The dipole moment μ_z of quintet CrS from energy bounds alone

CrS has a bond of 2.12 Å, with z pointing from Cr to S. Ĥ is the Coulomb Hamiltonian of 10 electrons (30 more are frozen) in 9 orbitals: 10σ² 4π⁴ 11σ¹ 1δ² 5π¹ of Hartree–Fock (ROHF) in def2-TZVP, and the 2 virtual combinations closest to the MINAO space. The open π shell mixes σ with δ, and labels give the larger part. Its rounded integrals define a finite-basis problem, not the continuum one. Energies are in mEh, with totals counted from E(ROHF) = −1440.823 Eh. The spin-averaged Fock levels are 10σ −335 (79% on S), 4π −300/−296, 11σ −155 (99% on Cr), 1δ −132/−121, 5π −120/176 and 12σ 56 (72% on Cr). Percentages are uncertified weights of orbitals on atoms and, below, of vectors in excitations i → a of the ROHF determinant (only the largest are listed).

ψ is the lowest of 670 ⁵B₂ states (in C₂v), and A is the dipole moment μ_z, Σqz over all charges q, about the centre of nuclear charge (in D). Operators are projected on these states. Enclose ⟨A⟩ in ψ from the concavity of the lowest energy of Ĥ + λA, using a sharp floor under the second level and these trial states, found anew at each λ in fixed orbitals: configuration interaction truncated by excitation rank. Bounds are rounded outwards. Widths are taken from the printed bounds; other table entries, intermediate steps and diagnostics use unrounded values.

As exceptions, the worked example's bounds on ⟨A⟩, its δ, each λ* and ratios quoted in the text come from the printed numbers. The Ritz bound U is rounded up, and Temple's L down.

Shell by shell, ROHF gives 1.723 (frozen electrons) − 2×4.276 (10σ) − 4×4.776 (4π) + 4.008 (11σ) + 2×4.073 (1δ) + 4.017 (5π) ≈ −9.76. A's spectrum lies between A₋ = −16.7 and A₊ = 35.7. With ψ as a trial state, the lowest ⁵B₂ level of Ĥ + λ(A + 9.8) obeys E₀(λ) ≤ E₀(0) + λ(⟨A⟩ + 9.8). So ⟨A⟩ is enclosed by a Ritz bound U ≥ E₀(0) and Temple's L = E − σ²/(β − E) ≤ E₀(±λ), where E and σ are a trial state's mean energy and spread. β is the second level (at λ = 0, 28% 4π 11σ → 5π 12σ) rounded down, and is proved by an untimed Cholesky factorization after lifting the lowest state. λ is in mEh per D.

CISDT (397 functions) has U = −41.48. At λ = 2, L = −36.885 − 12.161²/(51 + 36.885) ≈ −38.57, so ⟨A⟩ ≥ −9.8 + (−38.57 + 41.48)/2 ≈ −8.4. At λ = −2, L = −47.468 − 13.880²/(35 + 47.468) ≈ −49.81, so ⟨A⟩ ≤ −9.8 + (−41.48 + 49.81)/2 ≈ −5.6.
λ | E | σ | β | L | ⟨A⟩
−10 | −84.26 | 29.8 | −5 | −95.44 | ≤ −4.4
−5 | −58.92 | 19.0 | 22 | −63.37 | ≤ −5.4
−2 | −47.47 | 13.9 | 35 | −49.81 | ≤ −5.6
−1 | −44.31 | 12.8 | 39 | −46.28 | ≤ −5.0
−0.5 | −42.85 | 12.4 | 41 | −44.69 | ≤ −3.3
0 | −41.49 | 12.1 | 43 | −43.23 | –
0.5 | −40.20 | 12.0 | 45 | −41.89 | ≥ −10.7
1 | −39.01 | 11.9 | 47 | −40.67 | ≥ −9.0
2 | −36.89 | 12.2 | 51 | −38.57 | ≥ −8.4
5 | −32.65 | 14.5 | 61 | −34.90 | ≥ −8.5
10 | −32.59 | 19.2 | 78 | −35.93 | ≥ −9.3

Summed over excited states, the uncertified curvature −E₀″(0) is χ = 2×1.85²/85 (28% 4π 11σ → 5π 12σ) + 2×1.18²/124 (31% 10σ → 12σ) + 2×1.86²/208 (19% 10σ → 12σ) + 2×1.84²/346 (15% 10σ 4π → 5π 12σ) + … ≈ 0.353. If the uncertainty δ = U − L(0) = 1.75 and χ stayed constant, ±λ would give a width of 2δ/λ + χλ, which is least, 2.2, at λ* = √(3.50/0.353) ≈ 3.1. Of the actual 2.8, rounding aside, about 70% comes from the errors of L, 26% from curvature and the rest from the error of U.

For each trial space, trying round λ in a range set by λ*, the excitation gap and A's spread, and with the width in units of 2.62, the distance from ROHF's −9.76 to the uncertified true −7.14:
trial | dimension | ms each | δ | λ* | best λ tried | lower | upper | width
ROHF | 1 | <0.1 | 350 | 45 | 20, −5 | A₋ | A₊ | 20
CIS | 16 | 0.2 | 330 | 43 | ±20 | −13 | 29 | 16
CISD | 121 | 0.7 | 66 | 19 | 20, −10 | −12 | 0 | 4.6
CISDT | 397 | 7 | 1.8 | 3.1 | ±2 | −8.4 | −5.6 | 1.1
CISDTQ | 625 | 27 | 0.34 | 1.4 | ±1 | −7.6 | −6.5 | 0.42

From CISDT to CISDTQ, δ shrinks 5.3-fold and the width 2.5-fold. The ROHF value, −9.76, is first excluded by CISDT, and CISDTQ proves that correlation in this space raises ⟨A⟩ by 2.1 to 3.3 D. ⟨A⟩ is negative, as CISDT is the first to prove, so that the S end is the negative one. Of the uncertified shift, 2.62, changes of occupation (chiefly 10σ −0.090, 4π −0.184, 11σ −0.050, 5π +0.183 and 12σ +0.174) supply 1.95. The other 0.67 is off-diagonal, A_pq times the density matrix, with its largest terms from 4π–5π (2×2.64×0.229 ≈ 1.2) and 10σ–12σ (2×4.70×(−0.0802) ≈ −0.75).

Varying Cr–S, with new orbitals, CISDTQ gives:
Cr–S | ROHF value | β − U | δ | λ | lower | upper
1.90 Å | −8.37 | 123 | 0.58 | ±2 | −6.4 | −5.2
2.12 Å | −9.76 | 85 | 0.34 | ±1 | −7.6 | −6.5
2.30 Å | −10.38 | 61 | 0.27 | ±1 | −8.21 | −7.28
2.50 Å | −10.39 | 42 | 0.25 | ±1 | −8.74 | −7.85